Which solvable potential comes closest to a sum of two powers?

In the continuum in three dimensions, H = −∇² + V(r) (ħ = 1, mass ½), with V(r) = r² + 15r^(3/2). With n radial nodes, bound the levels (n = 0, ℓ = 1), (n = 1, ℓ = 0), (n = 0, ℓ = 2) and (n = 2, ℓ = 0) by pointwise comparison with solvable potentials. Errors, in brackets, are relative to the kinetic energy.

Bounds are rounded outwards (lower ones down, upper ones up); bounds on U − W may have an extra margin. Errors and the gap come from the printed numbers.

Let U be V plus the centrifugal term. If U − W ≥ c everywhere, min–max puts each level above c plus W's level, and U − W ≤ c puts it below. Each c is proved in interval arithmetic, for rounded parameters. Only some of the forms tried are listed. On each side the last is the best, leaving aside any that barely improves on a simpler one. Errors are measured from the middle of the node count's interval.

For n = 0, ℓ = 1, U = r² + 15r^(3/2) + 2/r², and a validated node count gives 20.6907 < E < 20.6908, with a kinetic energy near 8.97.
- The Coulomb form, W = s(s − 1)/r² − b/r, has the level −b²/(2n + 2s)². With s = 2 and b = 10.9: W = 2/r² − 10.9/r and U − W ≥ 24.819, tightest at r ≈ 0.73. Adding −(10.9/4)² ≈ −7.426 gives E ≥ 17.39 (37%).
- The Pöschl–Teller form, W = α²s(s − 1)/sinh²(αr) − α²b(b + 1) sech²(αr), has the level −α²(b − s − 2n)² if b > s + 2n. With α = 0.44, s = 1.95 and b = 19.9: W = 0.358644/sinh²(0.44r) − 80.520176 sech²(0.44r) and U − W ≥ 83.0029, tightest at r ≈ 0.51 and 1.0. Adding −(0.44·17.95)² ≈ −62.3784 gives E ≥ 20.624 (0.74%).
- From below, the search found no gain from moving s away from 2 in the Coulomb form.
- The oscillator form, W = s(s − 1)/r² + b²r², has the level b(4n + 2s + 1). With s = 2 and b = 3.65: W = 2/r² + 13.3225r² and U − W ≤ 2.854, tightest at r ≈ 0.83. Adding 3.65·5 ≈ 18.250 gives E ≤ 21.11 (4.7%).
- The trigonometric Rosen–Morse form, W = s(s − 1)α²/sin²(αr) − bα cot(αr), has the level −b²/(2n + 2s)² + α²(n + s)² inside a wall at π/α. With α = 1.5, s = 2.55 and b = 9.74: W = 8.893125/sin²(1.5r) − 14.61 cot(1.5r) and U − W ≤ 10.105, tightest at r ≈ 0.48 and 1.0. Adding 3.825² − (9.74/5.1)² ≈ 10.983 gives E ≤ 21.09 (4.5%).
- From above, the search found no gain from moving s away from 2 in the oscillator form.
The gap is 5.2%. This is how far the two best curves lie from U:
r | 0.32 | 0.52 | 0.77 | 1.1 | 1.4
probability inside r | 2% | 15% | 49% | 87% | 98%
Pöschl–Teller, below | 0.319 | 0.004 | 0.032 | 0.004 | 0.301
trigonometric Rosen–Morse, above | 1.398 | 0.025 | 0.180 | 0.046 | 2.757

For n = 1, ℓ = 0, U = r² + 15r^(3/2), and a validated node count gives 27.308 < E < 27.309, with a kinetic energy near 11.9.
- Pöschl–Teller, with α = 0.46, s = 0.97 and b = 18.8: W = −0.00615756/sinh²(0.46r) − 78.765984 sech²(0.46r) and U − W ≥ 80.088, tightest at r ≈ 1.2. Adding −(0.46·15.83)² ≈ −53.025 gives E ≥ 27.06 (2.1%).
- Trigonometric Rosen–Morse, with α = 1.6, s = 1.59 and b = 7.41: W = 2.401536/sin²(1.6r) − 11.856 cot(1.6r) and U − W ≤ 14.2, tightest at r ≈ 0.27 and 1.3. Adding 4.144² − (7.41/5.18)² ≈ 15.13 gives E ≤ 29.4 (18%).
- Oscillator, with s = 1 and b = 3.5: W = 12.25r² and U − W ≤ 3.751, tightest at r ≈ 1.0. Adding 3.5·7 ≈ 24.500 gives E ≤ 28.26 (8.0%).

For n = 0, ℓ = 2, U = r² + 15r^(3/2) + 6/r², and a validated node count gives 27.8517 < E < 27.8518, with a kinetic energy near 12.1.
- Coulomb, with s = 3 and b = 19.6: W = 6/r² − 19.6/r and U − W ≥ 35.38, tightest at r ≈ 0.91. Adding −(19.6/6)² ≈ −10.67 gives E ≥ 24.7 (26%).
- Pöschl–Teller, with α = 0.36, s = 2.93 and b = 28.5: W = 0.73287504/sinh²(0.36r) − 108.9612 sech²(0.36r) and U − W ≥ 112.5448, tightest at r ≈ 0.69 and 1.2. Adding −(0.36·25.57)² ≈ −84.7357 gives E ≥ 27.809 (0.35%).
- Oscillator, with s = 3 and b = 3.5: W = 6/r² + 12.25r² and U − W ≤ 3.751, tightest at r ≈ 1.0. Adding 3.5·7 ≈ 24.500 gives E ≤ 28.26 (3.4%).
- Trigonometric Rosen–Morse, with α = 1.2, s = 3.78 and b = 17.1: W = 15.132096/sin²(1.2r) − 20.52 cot(1.2r) and U − W ≤ 12.634, tightest at r ≈ 0.66 and 1.2. Adding 4.536² − (17.1/7.56)² ≈ 15.459 gives E ≤ 28.10 (2.1%).

For n = 2, ℓ = 0, U = r² + 15r^(3/2), and a validated node count gives 40.430 < E < 40.431, with a kinetic energy near 17.6.
- Pöschl–Teller, with α = 0.38, s = 0.98 and b = 26.8: W = −0.00283024/sinh²(0.38r) − 107.583776 sech²(0.38r) and U − W ≥ 108.813, tightest at r ≈ 0.21 and 1.6. Adding −(0.38·21.82)² ≈ −68.751 gives E ≥ 40.06 (2.1%).
- Trigonometric Rosen–Morse, with α = 1.3, s = 1.85 and b = 11.6: W = 2.657525/sin²(1.3r) − 15.08 cot(1.3r) and U − W ≤ 21.03, tightest at r ≈ 0.28 and 1.6. Adding 5.005² − (11.6/7.7)² ≈ 22.78 gives E ≤ 43.9 (20%).
- Oscillator, with s = 1 and b = 3.3: W = 10.89r² and U − W ≤ 5.52, tightest at r ≈ 1.3. Adding 3.3·11 ≈ 36.30 gives E ≤ 41.9 (8.3%).

By these comparisons, the step from (n = 0, ℓ = 1) up to (n = 1, ℓ = 0) is between 5.9 and 7.7, which proves their order.